The mixture A₄B in a three-dimensional trap, with Coulomb forces

Four bosons A of mass 1 and one particle B of mass 1 move in ℝ³, each with p²/2m + ½mx² (ħ = ω = 1). A pair at distance r has V = 2/r for AA and V = 1/r for AB. E is the ground-state energy.

Bounds, including those on the pairs' levels, are rounded outwards (lower ones down, upper ones up). The gap and its percentage come from the printed numbers.

The total mass is 4 + 1 = 5. Post's identity makes H − 3/2 a sum of pair terms ½wp² + ½kr² + V, with k = mm′/5 and w = (m + m′)²/(5mm′). Bazley's projection certifies their levels.
pair | number | k | w | √(wk) | first order | level ≥
AA | 6 | 1/5 | 4/5 | 0.4000 | 0.6000 + 1.5958 | 1.7579
AB | 4 | 1/5 | 4/5 | 0.4000 | 0.6000 + 0.7979 | 1.2571
So E ≥ 1.5 + 6 × 1.7579 + 4 × 1.2571 = 17.0758.

The internal kinetic energy of A₄ can be reshared, since any normalized mix of pᵢ − P/N, pⱼ − P′/N′ and two species' relative momentum is conjugate to r, with P and P′ their total momenta. A share s from N bosons of total mass M gives like pairs w = 4s/M, and n unlike pairs √w = Σ√(s(N − 1)²/Mn) + √((M + M′)²/5MM′n). A gives 0.77 (was 4/5) to AA and 0.23 (was 1/5) to AB (0.39 s to optimize).
pair | w, rounded down | √(wk) | first order | level ≥
AA | 0.77 × 1 ≥ 0.77000 | 0.3924 | 0.5886 + 1.6111 | 1.7506
AB | [√(0.23 × 9/16) + √(5/16)]² ≥ 0.84401 | 0.41086 | 0.6163 + 0.7873 | 1.2686
Now E ≥ 1.5 + 6 × 1.7506 + 4 × 1.2686 = 17.0780.

From above take exp(−½Σar²), with a = 0.083 for AA and 0.13 for AB. A pair has ⟨r²⟩ = (3/2)R and ⟨1/r⟩ = 2/√(πR), where R is its resistance in a network of conductances a. Modes within A have stiffness 4 × 0.083 + 1 × 0.13 = 0.462. Energies are rounded up.
pair | R | (3/4)a(1/m + 1/m′) | (3/4)kR | ⟨V⟩ | all such pairs
AA | 2/0.462 ≈ 4.329 | 0.1245 | 0.6494 | 1.0847 | 11.1516
AB | (3/4)/0.462 + 1/0.5200 ≈ 3.5465 | 0.1950 | 0.5320 | 0.5992 | 5.3048
With the centre of mass, E ≤ 17.9564.

So 17.0780 ≤ E ≤ 17.9564. The gap 0.8784 is 9.9% of the trial state's Σ|⟨V⟩| = 8.91, and resharing gained little. Gaussians of the unrounded widths overshoot the reshared levels by totals of 0.7014 for AA and 0.1644 for AB, leaving 0.0126 for the trial state's extra kinetic energy and rounding.

Scaling every V gives:
V for AB | A's share to AB | Post | reshared | upper
0.2/r | 0.23 | 9.861 | 9.863 | 9.927
4/r | 0.21 | 34.945 | 34.945 | 39.385